When does the tail 1/r⁴ + 4/r⁸ outside a hard core first bind in two dimensions, |m| = 1? Pointwise and averaged bounds

Take H = −∇² − g v(r) (ħ = 1, mass ½) in the continuum in two dimensions, with v(r) = 1/r⁴ + 4/r⁸ outside a hard core at r = 1, where the wavefunction vanishes. Bound states with |m| = 1 appear at g = g₁, g₂, …. Write the radial function at zero energy as f/r, and bound g₁ by iterating from f₀ = 1. Compare the start 1 − 1/r², and the case of |m| = 2.

Bounds are rounded outwards (lower ones down, upper ones up), and Temple's parameter ρ is rounded down. Errors and gaps come from the printed numbers.

Let h = Gf be the bounded solution of −h″ + h′/r = v f with h(1) = 0. G has a positive kernel and eigenvalues 1/gⱼ, so g₁ lies between the extremes of f/Gf for any positive f (Collatz–Wielandt). Put fₙ₊₁ = Gfₙ.

v f₀ = 1/r⁴ + 4/r⁸
f₁ = 5/24 − 1/(8r²) − 1/(12r⁶)
f₀/f₁ has its minimum 1/(5/24) = 24/5 = 4.8 at r = ∞, and diverges at r = 1. Indeed f₀ − (24/5)f₁ = z²(3 + 2z⁴)/5 ≥ 0, with z = 1/r.
v f₁ = 5/(24r⁴) − 1/(8r⁶) + 5/(6r⁸) − 7/(12r¹⁰) − 1/(3r¹⁴)
f₂ = 583/20160 − 5/(192r²) + 1/(192r⁴) − 5/(288r⁶) + 7/(960r⁸) + 1/(504r¹²)
f₁/f₂ has its minimum (5/24)/(583/20160) = 4200/583 ≈ 7.2041 at r = ∞, and has its maximum, from the slopes, (3/4)/(179/3360) = 2520/179 ≈ 14.078 at r = 1. Indeed f₁ − (4200/583)f₂ = z²(1 − z²)(876 + 351z² + 935z⁴ + 200z⁶ + 200z⁸)/13992 ≥ 0, with z = 1/r.
v f₂ = 583/(20160r⁴) − 5/(192r⁶) + 2437/(20160r⁸) − 35/(288r¹⁰) + 9/(320r¹²) − 5/(72r¹⁴) + 157/(5040r¹⁶) + 1/(126r²⁰)
f₃ = 356759/101606400 − 583/(161280r²) + 5/(4608r⁴) − 2437/(967680r⁶) + 7/(4608r⁸) − 3/(12800r¹⁰) + 5/(12096r¹²) − 157/(1128960r¹⁴) − 1/(45360r¹⁸)
f₂/f₃ has its minimum (583/20160)/(356759/101606400) = 2938320/356759 ≈ 8.2361 at r = ∞, and has its maximum, from the slopes, (179/3360)/(899/161280) = 8592/899 ≈ 9.5573 at r = 1. Then f₄ is found in the same way, but not written out.

G is symmetric, so aᵢ₊ⱼ = ∫₁^∞ v fᵢ fⱼ dr/r depends only on i + j, and each aₖ/aₖ₊₁ is a Rayleigh quotient above g₁.
a₀ = 1/4 + 1/2 = 3/4 = 0.75
a₁ = 5/96 − 1/48 + 5/48 − 7/120 − 1/42 = 179/3360 ≈ 0.05327381, a₀/a₁ = 2520/179 ≈ 14.07821
a₂ = 583/80640 − 5/1152 + 2437/161280 − 7/576 + 3/1280 − 5/1008 + 157/80640 + 1/2520 = 899/161280 ≈ 0.005574157, a₁/a₂ = 8592/899 ≈ 9.557286
a₃ ≈ 0.00061957195, a₂/a₃ = 40495455/4501102 ≈ 8.996787
a₄ ≈ 0.000069865519, a₃/a₄ ≈ 8.868065

Temple's inequality needs a number ρ ≤ g₂. Here Tr G = ∫₁^∞ r v (1 − 1/r²) dr/2 = 5/24 ≈ 0.20833, so g₁ ≤ a₁/a₂ ≤ 9.558 gives g₂ ≥ 1/(5/24 − 1/9.558) ≥ 9.64. Likewise Tr G² = 97/6720 ≈ 0.014435 gives g₂ ≥ 16.9. With ρ = 16.9, g₁ ≥ (ρaₖ₊₁ − aₖ)/(ρaₖ₊₂ − aₖ₊₁) if the numerator is positive, and k = 0 gives about 0.150327/0.0409294. The row for fₙ gives the extremes of fₙ₋₁/fₙ, and then Temple's lower and Rayleigh's upper bound from the unrounded moments up to a₂ₙ, each pair with its relative gap.

iterate | least ratio | greatest | gap/g₁ | Temple | Rayleigh | gap/g₁
f₁ | 4.80 | none | open | 3.67 | 9.56 | 67%
f₂ | 7.20 | 14.08 | 78% | 8.725 | 8.869 | 1.6%
f₃ | 8.23 | 9.56 | 15% | 8.8129 | 8.8237 | 0.12%
f₄ | 8.62 | 9.00 | 4.3% | 8.81901 | 8.81994 | 0.011%

A validated node count gives 8.819580 < g₁ < 8.819581, and g₂ ≈ 29.60. Measured from the middle of that interval, the last step divided the least ratio's error by 3.0 and Rayleigh's by 11. Knowing g₂ ≥ 29.6 would raise Temple's bound at f₂ to 8.8130, and cut its error from 1.1% to 0.075%.

Starting instead from f₀ = 1 − 1/r²:
v f₀ = 1/r⁴ − 1/r⁶ + 4/r⁸ − 4/r¹⁰
f₁ = 7/60 − 1/(8r²) + 1/(24r⁴) − 1/(12r⁶) + 1/(20r⁸)
f₀/f₁ has its minimum 1/(7/60) = 60/7 ≈ 8.5714 at r = ∞, and has its maximum, from the slopes, 2/(11/60) = 120/11 ≈ 10.909 at r = 1.
v f₁ = 7/(60r⁴) − 1/(8r⁶) + 61/(120r⁸) − 7/(12r¹⁰) + 13/(60r¹²) − 1/(3r¹⁴) + 1/(5r¹⁶)
f₂ = 2699/201600 − 7/(480r²) + 1/(192r⁴) − 61/(5760r⁶) + 7/(960r⁸) − 13/(7200r¹⁰) + 1/(504r¹²) − 1/(1120r¹⁴)
f₁/f₂ has its minimum (7/60)/(2699/201600) = 23520/2699 ≈ 8.7143 at r = ∞, and has its maximum, from the slopes, (11/60)/(409/20160) = 3696/409 ≈ 9.0367 at r = 1. Indeed f₁ − (23520/2699)f₂ = z²(1 − z²)(675 − 530z² + 2370z⁴ − 2016z⁶ + 3080z⁸ − 2520z¹⁰)/323880 ≥ 0, with z = 1/r.
a₀ = 1/4 − 1/3 + 5/8 − 4/5 + 1/3 = 3/40 = 0.075
a₁ = 7/240 − 29/720 + 19/240 − 131/1200 + 1/15 − 11/280 + 1/30 − 1/90 = 107/12600 ≈ 0.008492063, a₀/a₁ = 945/107 ≈ 8.831776
a₂ = 384221/399168000 ≈ 0.0009625546, a₁/a₂ = 3389760/384221 ≈ 8.822423
So a₁/a₂ gives g₁ ≤ 8.8225, an error of 0.033% instead of 8.4%, and f₁/f₂ lies between 8.71 and 9.04, a gap of 3.7% instead of 78%.

For |m| = 2, the radial function is f/r², −h″ + 3h′/r = v f with h(1) = 0, and aᵢ₊ⱼ = ∫₁^∞ v fᵢ fⱼ dr/r³. From f₀ = 1:
v f₀ = 1/r⁴ + 4/r⁸
f₁ = 3/20 − 1/(12r²) − 1/(15r⁶)
f₀/f₁ has its minimum 1/(3/20) = 20/3 ≈ 6.6667 at r = ∞, and diverges at r = 1. Indeed f₀ − (20/3)f₁ = z²(5 + 4z⁴)/9 ≥ 0, with z = 1/r.
v f₁ = 3/(20r⁴) − 1/(12r⁶) + 3/(5r⁸) − 2/(5r¹⁰) − 4/(15r¹⁴)
f₂ = 413/28800 − 1/(80r²) + 1/(384r⁴) − 1/(100r⁶) + 1/(240r⁸) + 1/(720r¹²)
f₁/f₂ has its minimum (3/20)/(413/28800) = 4320/413 ≈ 10.460 at r = ∞, and has its maximum, from the slopes, (17/30)/(59/2400) = 1360/59 ≈ 23.051 at r = 1. Indeed f₁ − (4320/413)f₂ = z²(1 − z²)(235 + 100z² + 288z⁴ + 72z⁶ + 72z⁸)/4956 ≥ 0, with z = 1/r.
a₀ = 1/6 + 2/5 = 17/30 ≈ 0.5666667
a₁ = 1/40 − 1/96 + 3/50 − 1/30 − 1/60 = 59/2400 ≈ 0.02458333, a₀/a₁ = 1360/59 ≈ 23.05085
a₂ = 413/172800 − 1/640 + 1727/288000 − 1/200 + 1/960 − 1/400 + 13/12960 + 1/3960 = 11557/7128000 ≈ 0.001621352, a₁/a₂ = 175230/11557 ≈ 15.16224
a₃ = 611309/5322240000 ≈ 0.0001148593, a₂/a₃ = 25887680/1833927 ≈ 14.11598
a₄ ≈ 8.290662×10⁻⁶, a₃/a₄ ≈ 13.85406
Tr G² = 89/14400 ≈ 0.0061806 and g₁ ≤ a₁/a₂ ≤ 15.17 allow ρ = 23.3. Temple's quotient at f₂ is about 0.00105487/0.0000783131, so the moments give 13.46 ≤ g₁ ≤ 13.86, while f₁/f₂ lies between 10.4 and 23.1. These gaps are 2.9% and 92% of the node count's g₁ ≈ 13.74.